How much do the electrons of Xe³³⁺ repel?

Xe³³⁺ (scandium-like xenon) has 21 electrons and a fixed nucleus, with H = Σᵢ(−½∇ᵢ² − 54/rᵢ) + W (continuum, nonrelativistic, atomic units), where W sums 1/rᵢⱼ over 210 pairs. Bound ⟨W⟩ and ⟨Σ1/rᵢ⟩ in an exact ground state, of energy E.

Bounds are rounded outwards (lower ones down, upper ones up). The gap and percentages come from the printed numbers.

The Hartree–Fock determinant [Ar] 3d³ ⁴F gives E ≤ −6456. So for any number t, a lower bound L on H + tW gives, in the ground state, t⟨W⟩ ≥ L − E ≥ L + 6456. Smearing the 21 electrons to Gaussians of width s lowers their repulsion, and their difference from a screening charge (charges q shaped like exp(−r²/a²)) has a positive Coulomb energy. Dropping that square gives Onsager's inequality W ≥ Σᵢu(rᵢ) − D, with u(r) = maxₛ[Σq erf(r/√(a² + s²))/r − 1/(√(2π)s)] and D = ΣΣqq′/√(π(a² + a′²)). That leaves independent electrons, whose lowest levels we add up. At t = 0, (q, a) = (1.9, 0.029), (6.8, 0.085), (12.2, 0.25) gives D ≤ 1124.97 (the unrounded sum of self-energies near 49.7, 217, 238 and cross terms near 162, 104, 355). At a few radii, with one term for each Gaussian and the smeared electron's self-energy last, adding the terms as rounded:

r | best s | u(r) | screened charge 54 − ru
0.02 | 0.020 | 55 + 86 + 55 − 20 = 176 | 50.5
0.05 | 0.029 | 34.8 + 77.4 + 54.0 − 13.8 = 152.4 | 46.4
0.1 | 0.046 | 18.8 + 58.2 + 51.5 − 8.7 = 119.8 | 42.0
0.2 | 0.083 | 9.5 + 33.4 + 43.7 − 4.8 = 81.8 | 37.6
0.5 | 0.21 | 3.80 + 13.58 + 23.66 − 1.90 = 39.14 | 34.4

Lower bounds on the filled levels of −½∇² − 54/r + u are 1s² −1288.53, 2s² −248.50, 2p⁶ −239.12, 3s² −89.94, 3p⁶ −86.14, 3d³ −79.52, so E ≥ −5444.06 − 1124.97 ≥ −6570. That gap, 114 or 1.8% of the upper bound's size, gets divided by t, so t can't be small, while a large t distorts the atom.

The ground state's kinetic energy is |E| (virial theorem), so rescaling it gives the sharper 2|E| − t⟨W⟩ ≤ 2√(|E||L|). As |E| − √(|E||L|) grows with |E| here, 6456 may stand for |E|. The table shows both versions.

t | L | ⟨W⟩, plain | ⟨W⟩, rescaled
−1 | −7614 | ≤ 1158 | ≤ 1111
−0.95 | −7559 | ≤ 1162 | ≤ 1116
−0.7 | −7286 | ≤ 1186 | ≤ 1150
−0.5 | −7073 | ≤ 1234 | ≤ 1206
−0.2 | −6767 | ≤ 1555 | ≤ 1537
0.2 | −6379 | ≥ 385 | ≥ 386
0.5 | −6104 | ≥ 704 | ≥ 713
0.7 | −5929 | ≥ 752 | ≥ 768
1 | −5680 | ≥ 776 | ≥ 800
1.5 | −5300 | ≥ 770 | ≥ 808
2 | −4983 | ≥ 736 | ≥ 784

At t = −1, the repulsion is gone, and L = −54²(2/2 + 8/8 + 11/18). Hence ⟨W⟩ ≤ 2(6456 − √(6456 × 7614))/(−1) ≤ 1111.

At t = 1.5, with u and D multiplied by 2.5, (q, a) = (2.1, 0.032), (7.1, 0.1), (11.5, 0.4) gives 2.5D ≤ 2098.97 (the unrounded sum of self-energies near 137, 503, 330 and cross terms near 401, 170, 559) and, per electron, the lower bounds 1s² −1103.33, 2s² −125.02, 2p⁶ −106.71, 3s² −15.71, 3p⁶ −10.64, 3d³ −2.74, so H + tW ≥ −3200.44 − 2098.97 ≥ −5300. Hence ⟨W⟩ ≥ 2(6456 − √(6456 × 5300))/1.5 ≥ 808.

So 808 ≤ ⟨W⟩ ≤ 1111, around the determinant's 1068. The width is 28% of that value and 2.7 times the energy gap, and rescaling removed 21% of the plain interval. The virial theorem also gives 54⟨Σ1/rᵢ⟩ = ⟨W⟩ + 2|E|, so ⟨Σ1/rᵢ⟩ is between (808 + 12912)/54 ≥ 254.0 and (1111 + 13140)/54 ≤ 264.0. The determinant has 2 × 53.47 + 2 × 12.41 + 6 × 12.38 + 2 × 4.89 + 6 × 4.81 + 3 × 4.72 ≈ 258.8, subshell by subshell. The ratio of repulsion to nuclear attraction, ⟨W⟩/(⟨W⟩ + 2|E|), lies between 0.057 and 0.080.